Barta bounds for the 4fδ level of CH⁶⁺ at R = 1

An electron in ℝ³ has H = −½Δ − 6/r_A − 1/r_B in atomic units, with A and B fixed 1 apart. With ξ = r_A+r_B and η = r_B−r_A, 4fδ is ρ²e^(2iφ)f(ξ)g(η), in cylindrical ρ and φ, where f has no node and g has one node. We enclose its energy E without any integral.

Bounds are rounded outwards (lower ones down, upper ones up). Gaps come from the printed bounds.

For E = −2p², 2r_Ar_B(H−E) acts on fg as the sum of
X = −(ξ²−1)∂² − 6ξ∂ + p²(ξ²−1) − 7ξ and Y = −(1−η²)∂² + 6η∂ + p²(1−η²) − 5η.
X's lowest eigenvalue α and Y's second β grow with p and cancel at 4fδ, so α + β ≥ 0 at some p proves E ≥ −2p². Barta's inequality, applied between the nodes, keeps them within the ranges of Xf/f and Yg/g for trial functions with the right numbers of nodes. These ratios have poles unless Xf and Yg vanish at the nodes.

From below, take p = 0.875, t = (ξ−1)/(ξ+1) in [0,1), and f = (ξ+1)^(1) e^(−0.875ξ)h(t). Then Xf/f has the term (1.75×4 − 7)ξ = 0, and the rest is −4.75 − 3t − [t(1−t)²h″ + (3 − 3.5t − 3t²)h′]/h. Put h = exp(∫v dt) with v = 0.421. That makes the rest
−6.013 − 1.7037t + 1.6175t² − 0.1772t³,
whose turning and end values are −6.0130 at t = 0, −6.4916 at 0.58 and −6.2765 at 1. So α ≥ −6.492.
Put g = (η−0.203)exp(∫v dη) with v = ℓ + (η−0.203)(0.041 − 0.005η), where ℓ ≈ 0.6352 has the least degree that makes Yg vanish at 0.203. Then Yg/g = 0.7656 − 5η − 0.7656η² − (1−η²)(0.4350 + 0.0427η − 0.0045η² − 0.0004η³ + (3×10⁻⁵)η⁴) + 6η(0.6269 + 0.0420η − 0.005η²) − (−6.1759 − 1.2803η − 0.082η² + 0.01η³), the last bracket coming from differentiating the factor (η−0.203). That is
6.5065 − 0.0012η + 0.0079η² + 0.0031η³ − 0.0045η⁴ − 0.0004η⁵ + (3×10⁻⁵)η⁶,
whose turning and end values are 6.5085 at η = −1, 6.5093 at −0.79, 6.5065 at 0.07 and 6.5114 at 1. So β ≥ 6.506, α + β ≥ 0.014, and E ≥ −2(0.875)² ≥ −1.5313. Here and below, coefficients are shown rounded, but each step and value uses the exact ones.

From above, take p = 0.85, and f = (ξ+1)^(1.11) e^(−0.85ξ)h(t). Then Xf/f has the term (1.7×4.11 − 7)ξ ≤ −0.013, and the rest is −5.217 − 3.452t − [t(1−t)²h″ + (3 − 3.18t − 3.22t²)h′]/h. Put h = exp(∫v dt) with v = 0.54. That makes the rest
−6.837 − 2.027t + 2.322t² − 0.292t³,
whose turning and end values are −6.837 at t = 0, −7.307 at 0.48 and −6.833 at 1. Adding the ξ term's −0.013, α ≤ −6.84.
Put g = (η−0.2)exp(∫v dη) with v = ℓ + (η−0.2)(0.04), where ℓ = 0.625 has the least degree that makes Yg vanish at 0.2. Then Yg/g = 0.723 − 5η − 0.723η² − (1−η²)(0.421 + 0.049η + 0.002η²) + 6η(0.617 + 0.04η) − (−6.17 − 1.25η − 0.08η²)
= 6.472 − 0.097η + 0.017η² + 0.049η³ + 0.002η⁴,
whose turning and end values are 6.538 at η = −1, 6.538 at −0.95, 6.429 at 0.70 and 6.442 at 1. So β ≤ 6.54, α + β ≤ −0.3, and E ≤ −2(0.85)² ≤ −1.445.

At p = 0.875, α's floor −6.492 becomes −7.75 without the coefficient 0.421. At p = 0.875, β's floor 6.506 becomes 5.08 with the node 0.203 at 0.153, 5.26 with the node 0.203 at 0.253, 6.21 without the coefficient 0.041 and 6.472 without the coefficient −0.005. Without (ξ+1)^(1), Xf/f would fall like −1.75ξ and give no bound.

Tuning p, the nodes and the polynomials in the two exponents, of the listed degrees in t and η, gives these bounds on E. It starts from a fit to the finite-difference results below. The slack is how far the floors lie under α and β at the true p.
degrees | lower | upper | gap/(−E) | slack under α, β | time
0, 1 | −1.69 | −1.25 | 29% | 1, 0.3 | 40 ms
0, 2 | −1.66 | −1.26 | 26% | 1, 0.01 | 60 ms
1, 3 | −1.530 | −1.488 | 2.7% | 0.02, 0.0008 | 80 ms
1, 4 | −1.530 | −1.488 | 2.7% | 0.02, 3×10⁻⁶ | 80 ms
2, 5 | −1.52790 | −1.52695 | 0.062% | 0.003, <10⁻⁶ | 80 ms
3, 7 | −1.52757 | −1.52745 | 0.0079% | 0.0001, <10⁻⁶ | 0.1 s
4, 9 | −1.5275588 | −1.5275535 | 0.00035% | 2×10⁻⁵, <10⁻⁶ | 0.2 s

Finite differences, uncertified, give E ≈ −1.52756 and α = −β ≈ −6.507, with g vanishing at η ≈ 0.203.